One qubit and two modes with anisotropic and transverse coupling

With Pauli matrices X, Y, Z and untruncated oscillators a and b, in units of a's quantum,
H = 0.25Z + a†a + 0.5b†b + [(0.5X − 0.25iY)a† + h.c.] + 0.6X(b + b†).
Bound the ground energy E from below, by sums of squares and by constraints on the ground state's moments.

Bounds are rounded outwards (lower ones down, upper ones up). Gaps and percentages come from the printed numbers, unless stated otherwise.

H is real and commutes with Z(−1)^(a†a + b†b). A Ritz state with up to 16 quanta gives E ≤ −0.99612386, which is S ≈ 0.746 below the uncoupled level at −0.250. Dropping the squares A†A with A = 0.5X − 0.25iY + a and 0.5A†A with A = 1.2X + b leaves −1.0325, so E ≥ −1.0325, a gap of 0.049 S.

Any other squares A†A may be dropped too, if what remains acts on the qubit alone. Letting A combine a, a†, b, b† and qubit operators of the same symmetry gives no real gain. Further terms in A, the best pair first:
Zb and Zb†: −0.9998, 90% closed (in their place, the pair with Za would reach about −0.9999).
Za and Za†: −0.9993, 91% closed.

Pruned and rounded, such a certificate is H = R + Σ Qᵢⱼvᵢ†vⱼ, with Q positive semidefinite and given by its lower triangle:
v = (X, iY, a, a†, Zb, Zb†),
Q = [0.257; −0.125, 0.736; 0.503, −0.185, 0.993; −0.003, 0.065, 0, 0.007; −0.027, 0.589, 0, 0.054, 0.496; −0.027, 0.011, −0.054, 0, 0, 0.004].
Expanding reproduces H's terms with oscillators, here up to adjoints:
Xa: 0.503 − 0.003 = 0.5
iYa: 0.185 + 0.065 = 0.25
Xb: 0.589 + 0.011 = 0.6
a†a: 0.993 + 0.007 = 1
b†b: 0.496 + 0.004 = 0.5
iYb: 0.027 − 0.027 = 0
Zab: −0.054 + 0.054 = 0
What remains is R = −1.004, so E ≥ −1.004. This short version closes 78% of the first gap.

Allowing every A that is linear in the oscillators is the same as minimizing ⟨H⟩ over moments of degree 2 with all ⟨A†A⟩ ≥ 0, and gives −0.9993. An eigenstate also has ⟨[H, O]⟩ = 0, which that optimum violates. Of the most violated cases, these four gain most, with shares from unrounded bounds:
[H, Xb] = −0.6 − 0.5Xb + 0.5iYb + 0.5(Zab − Za†b) has the mean 0.015. Imposed alone, it closes 9.6% of what is left.
[H, Xa] = −0.5 − 0.25Z − Xa + 0.5iYa + 0.5(Za² − Za†a) has the mean 0.012. Imposed alone, it closes 3.3% of what is left.
[H, iYb] = −0.6Z + 0.5Xb − 0.5iYb − Zab − Za†b − 1.2(Zb² + Zb†b) has the mean −0.0030. Imposed alone, it closes under 1% of what is left.
[H, iYa] = −0.25 − 0.5Z + 0.5Xa − iYa − Za² − Za†a − 1.2(Zab + Zb†a) has the mean 4.7e-4. Imposed alone, it closes under 1% of what is left.
A ground state has ⟨O†[H, O]⟩ ≥ 0 as well, since O cannot lower its energy. The cases that limit the fourth moments are
O = a²: ⟨Xa†²a − 0.5iYa†²a + 2a†²a²⟩ ≤ 0.
O = ab: ⟨0.6Xa†b†a + 0.5Xa†b†b − 0.25iYa†b†b + 1.5a†b†ab⟩ ≤ 0.
O = b²: ⟨1.2Xb†²b + b†²b²⟩ ≤ 0.

In the table O runs over the products whose commutator fits the degree, and ⟨Oᵢ†[H, Oⱼ]⟩ is a positive matrix.
constraints | moments | lower bound | gap/S | time
degree 2: squares | 17 | −0.9993 | 0.0043 | 20 ms
and [H, O] | 17 | −0.9984 | 0.0031 | 20 ms
and O†[H, O] | 17 | −0.9984 | 0.0031 | 30 ms
degree 4: squares alone | 75 | −0.9993 | 0.0043 | 60 ms
and O†[H, O] for O = a², ab, b² | 75 | −0.99642 | 4.0e-4 | 40 ms
and [H, O] | 75 | −0.99632 | 2.6e-4 | 50 ms
and O†[H, O] | 75 | −0.99612406 | 2.7e-7 | 80 ms
Squares of degree 4 alone gain nothing, as their quartic terms cannot cancel. The solver's residuals are bounded with the ground state's ‖aᵏψ‖ ≤ 0.75ᵏ and ‖bᵏψ‖ ≤ 1.2ᵏ, which follow from taking those powers for O. Maximizing ⟨H⟩ under the last row's constraints gives E ≤ −0.99599 with no trial state.

With ⟨H⟩ held below the Ritz bound, the sixth row encloses these moments of the equal mixture of ground states:
moment | first row's optimum (uncertified) | proved
⟨Z⟩ | −0.103 | [−0.16, −0.06]
⟨Xa⟩ | −0.486 | [−0.50, −0.47]
⟨iYa⟩ | −0.066 | [−0.08, −0.02]
⟨Xb⟩ | −1.174 | [−1.175, −1.171]
⟨a²⟩ | 0.227 | [0.2295, 0.2305]
⟨a†a⟩ | 0.253 | [0.23, 0.27]
⟨b†b⟩ | 1.402 | [1.397, 1.408]